A one-dimensional cluster A₂BC with contact forces

The real line holds two bosons A of mass 1, one particle B of mass 2 and one particle C of mass 2. H = Σpᵢ²/2mᵢ + Σgᵢⱼδ(xᵢ − xⱼ) over six pairs (ħ = 1), where g(AA) = −1, g(AB) = −3, g(AC) = −1 and g(BC) = −2. Is A₂BC stable, and where is the bottom E of its spectrum?

Decimal bounds, including those on the margin of stability, are rounded outwards (lower ones down, upper ones up). Percentages come from the printed bounds.

A pair of reduced mass μ has the cusp exp(−κ|x|), with κ = −μg: κ(AA) = 1 × 1/2 = 1/2, κ(AB) = 3 × 2/3 = 2, κ(AC) = 1 × 2/3 = 2/3 and κ(BC) = 2 × 1 = 2. So A₂ is bound at −½ × 1/2 × 1 = −1/4, AB is bound at −½ × 2 × 3 = −3, AC is bound at −½ × 2/3 × 1 = −1/3 and BC is bound at −½ × 2 × 2 = −2.

Hall–Post: the internal kinetic energy is the sum of the pairs' relative ones with weights (mᵢ + mⱼ)/6, and each weight divides that pair's energy. That gives E ≥ −(1/4)/(1/3) − 2 × 3/(1/2) − 2 × (1/3)/(1/2) − 2/(2/3) = −205/12 ≥ −17.0834.

Barta: E is at least the least Hψ/ψ of any positive ψ. The product ψ of the six cusps cancels every δ, and decays in each gap at the rate a = Σκ of the pairs spanning it. With vᵢ = −∂ᵢ ln ψ/mᵢ, the six orderings up to reflection have
ordering | a | v | Hψ/ψ = −Σ½mv² | probability, rounded to sum to 1
AABC | 19/6, 16/3, 10/3 | −19/6, −13/6, 1, 5/3 | −361/72 − 169/72 − 1 − 25/9 = −401/36 | 0.2086
AACB | 19/6, 16/3, 6 | −19/6, −13/6, −1/3, 3 | −361/72 − 169/72 − 1/9 − 9 = −593/36 | 0.1159
ABAC | 19/6, 31/6, 10/3 | −19/6, −1, 11/6, 5/3 | −361/72 − 1 − 121/72 − 25/9 = −377/36 | 0.2154
ABCA | 19/6, 31/6, 19/6 | −19/6, −1, 1, 19/6 | −361/72 − 1 − 1 − 361/72 = −433/36 | 0.2267
ACAB | 19/6, 31/6, 6 | −19/6, −1, −5/6, 3 | −361/72 − 1 − 25/72 − 9 = −553/36 | 0.1197
BAAC | 6, 31/6, 10/3 | −3, 5/6, 11/6, 5/3 | −9 − 25/72 − 121/72 − 25/9 = −497/36 | 0.1137
The least value, in AACB, proves E ≥ −593/36 ≥ −16.4723. The probabilities go as 1/Πa, and averaging with their unrounded values gives E ≤ −12.6234.

The v need not be a gradient. Squaring ∂ᵢ + mᵢvᵢ proves E ≥ −max Σ½mv² whenever the separation speeds of two neighbours, before and after their exchange, add up to at least −2g: 2 for AA, 6 for AB, 2 for AC and 4 for BC. The optimum rounds to this, with v reversed and negated in mirror images.
ordering | v | Σ½mv²
AABC | −3.3, −2.3, 0.8, 2.01 | 12.7701
AACB | −2.9, −1.9, −0.2, 2.59 | 12.7581
ABAC | −3.57, −1.03, 1.87, 1.89 | 12.7539
ABCA | −3.47, −0.9, 1.1, 3.08 | 12.78365
ACAB | −2.83, −0.99, −0.69, 2.74 | 12.7302
BAAC | −2.86, 0.6, 1.6, 1.76 | 12.7372
In ABCA, for instance, AB has 2.57 + 3.43 = 6 with BACA, BC has 2 + 2 = 4 with ACBA and CA has 1.98 + 0.02 = 2 with ABAC. Hence E ≥ −12.78365.

For an upper bound, let the rate in a gap depend freely on the two groups that it separates: a = 3.2 for A–ABC, 5.7 for B–A₂C, 3.6 for C–A₂B, 5.3 for A₂–BC and 5.3 for AB–AC.
ordering | probability, rounded to sum to 1 | v | Σ½mv² | contacts Σga
AABC | 0.2020 | −3.2, −2.1, 0.85, 1.8 | 11.29 | −3.2 − 15.9 − 7.2 = −26.3
AACB | 0.1276 | −3.2, −2.1, −0.2, 2.85 | 15.49 | −3.2 − 5.3 − 11.4 = −19.9
ABAC | 0.2020 | −3.2, −1.05, 1.7, 1.8 | 10.91 | −9.6 − 15.9 − 3.6 = −29.1
ABCA | 0.2273 | −3.2, −1.05, 1.05, 3.2 | 12.45 | −9.6 − 10.6 − 3.2 = −23.4
ACAB | 0.1276 | −3.2, −1.05, −0.4, 2.85 | 14.43 | −3.2 − 5.3 − 17.1 = −25.6
BAAC | 0.1135 | −2.85, 0.4, 1.7, 1.8 | 12.89 | −17.1 − 5.3 − 3.6 = −26
The unrounded entries give E ≤ −12.6749, and sums of 3, 8 and 24 such functions, with identical particles told apart and then symmetrized, give −12.6914, −12.7088 and −12.7118 (1.1 s).

Against E ≤ −12.7118, relative gaps are 34% for Hall–Post, 30% for Barta and 0.37% for the unrounded v, whose bound is −12.7590 (20 ms). Uncertified, the optimum's multipliers (and the trial state) give probability 0.227 (0.228) to ABCA, 0.185 (0.195) to ABAC and 0.186 (0.194) to AABC, the trial state's three likeliest orderings, while ⟨δ⟩ is 1.62 (1.64) for AA, 2.49 (2.47) for AB, 1.79 (1.82) for AC and 2.69 (2.66) for BC.

The same bound on the fragments gives thresholds of at least −7.3960 for C + A₂B, at least −6.5304 for A + ABC, −10/3 for AB + AC, −9/4 for A₂ + BC and at least −1.2223 for B + A₂C. So A₂BC is stable, by at least 5.3158, or about 42% of |E|.